Rydberg blockade on an 11-site patch of the kagome lattice, at detuning Δ = 2

11 atoms sit on a triangular grid of spacing 1 (dots are empty):
 .   .   1   2   .   .
   .   .   3   .   .
 4   5   6   7   8   9
   .  10   .  11   .
A radius of 1.3 blockades 14 pairs: 1–2, 1–3, 2–3, 3–6, 3–7, 4–5, 5–6, 5–10, 6–7, 6–10, 7–8, 7–11, 8–9, 8–11. No such pair may be doubly excited. In units of half the Rabi frequency, H = −Σ σˣᵢ − Δk on the allowed configurations, where k counts excited atoms and Δ = 2. Bound the lowest energy E₀.

Bounds, including those on Hψ/ψ, ⟨k⟩ and the cliques' levels, are rounded outwards (lower ones down, upper ones up). Widths come from the printed bounds.

Keeping the blockade only inside the cliques {1,2,3}, {4}, {5,6,10}, {7,8,11}, {9} enlarges the space, which can only lower the energy. Each clique is then a superatom whose drive grows as √size, with lowest level −(2 + √(4 + 4×3))/2 = −3 and −(2 + √(4 + 4×1))/2 > −2.415, so E₀ ≥ −3×3 − 2×2.415 = −13.83.

Off-diagonal elements are ≤ 0, so E₀ ≥ min Hψ/ψ for any ψ > 0 (Barta). The N(k) configurations with k excitations leave at most F(k) atoms free to be excited. Take ψ = 1.2ᵏ. Then Hψ/ψ (last column) is lowest for an excited set that leaves the most free:
k | N | such a set | its free atoms | F | −k/1.2 − 2k − 1.2F ≥
0 | 1 | {} | {1…11} | 11 | −13.2
1 | 11 | {4} | {1,2,3,6…11} | 9 | −13.64
2 | 41 | {4,9} | {1,2,3,6,7,10,11} | 7 | −14.07
3 | 63 | {4,9,10} | {1,2,3,7,11} | 5 | −14.5
4 | 37 | {4,9,10,11} | {1,2,3} | 3 | −14.94
5 | 7 | {1,4,6,9,11} | {} | 0 | −14.17
So this ψ gives E₀ ≥ −14.94. From above, ψ = 1.9ᵏ weights the rows by N×3.61ᵏ ≈ 1, 39.7, 534, 2964, 6284, 4292. The unrounded weights give ⟨k⟩ ≥ 4.009, so E₀ ≤ −(2 + 2/1.9)⟨k⟩ ≤ −12.23.

Now let ψ be any function of k. Barta gives E₀ ≥ −14.54 if every ratio r(k) = ψ(k+1)/ψ(k) has F(k)r(k) ≤ 14.54 − 2k − k/r(k−1). Rounding each down:
  r(0) = 14.54/11 → 1.321
  r(1) = (14.54 − 2 − 1/1.321)/9 → 1.309
  r(2) = (14.54 − 4 − 2/1.309)/7 → 1.287
  r(3) = (14.54 − 6 − 3/1.287)/5 → 1.241
  r(4) = (14.54 − 8 − 4/1.241)/3 → 1.105
and finally 14.54 − 10 − 5/1.105 ≈ 0.015 ≥ 0. This is a tridiagonal eigenproblem with squared off-diagonals (k+1)F(k) = 11, 18, 21, 20, 15. Rayleigh's upper bound replaces F(k) by its mean (k+1)N(k+1)/N(k), giving 11, 2²×41/11 ≈ 14.9, 3²×63/41 ≈ 13.8, 4²×37/63 ≈ 9.40, 5²×7/37 ≈ 4.73.

Or each excited atom brings its own factor:
atoms | neighbours | factor | true occupation ≈
4, 9 | 4: {5} | 2.15 | 0.84
1, 2 | 1: {2,3} | 1.1 | 0.33
10, 11 | 10: {5,6} | 1.51 | 0.64
5, 8 | 5: {4,6,10} | 0.32 | 0.004
3 | 3: {1,2,6,7} | 0.9 | 0.10
6, 7 | 6: {3,5,7,10} | 1.16 | 0.15
Of the 160 configurations, none is worse than the first of these three:
  none excited, all free: −2×1.1 − 0.9 − 2×2.15 − 2×0.32 − 2×1.16 − 2×1.51 ≥ −13.380
  {4} excited, {1,2,3,6…11} free: −2 − 1/2.15 − 2×1.1 − 0.9 − 2×1.16 − 0.32 − 2.15 − 2×1.51 ≥ −13.376
  {4,9} excited, {1,2,3,6,7,10,11} free: −4 − 2/2.15 − 2×1.1 − 0.9 − 2×1.16 − 2×1.51 ≥ −13.371
So E₀ ≥ −13.380, against −14.94 with one factor.

Barta's and Rayleigh's bounds, each optimized separately, with parameters counted after symmetry and widths relative to the 2.9938 that driving provably gains below −10:
  ψ(k), from the two tridiagonal eigenvalues (5 parameters): [−14.5337, −12.2894], 75%
  a factor per excited atom (6 parameters): [−13.3669, −12.9736], 13%
  × a function of k (10 parameters): [−13.2328, −12.9744], 8.6%
  × a factor per free atom (13 parameters): [−13.0623, −12.9927], 2.3%
  × pair factors at distance 2 in the blockade graph (17 parameters): [−13.0566, −12.9929], 2.1%
  eigenvector (all 160 configurations): [−12.9939, −12.9938]

Eigenvectors also give E₀ ≥ −12.0005 at Δ = 1.75 and −14.0202 at 2.25. By concavity in Δ, the ground state's ⟨k⟩ lies between 4(12.9938 − 12.0005) = 3.9732 and 4(14.0202 − 12.9938) = 4.1056.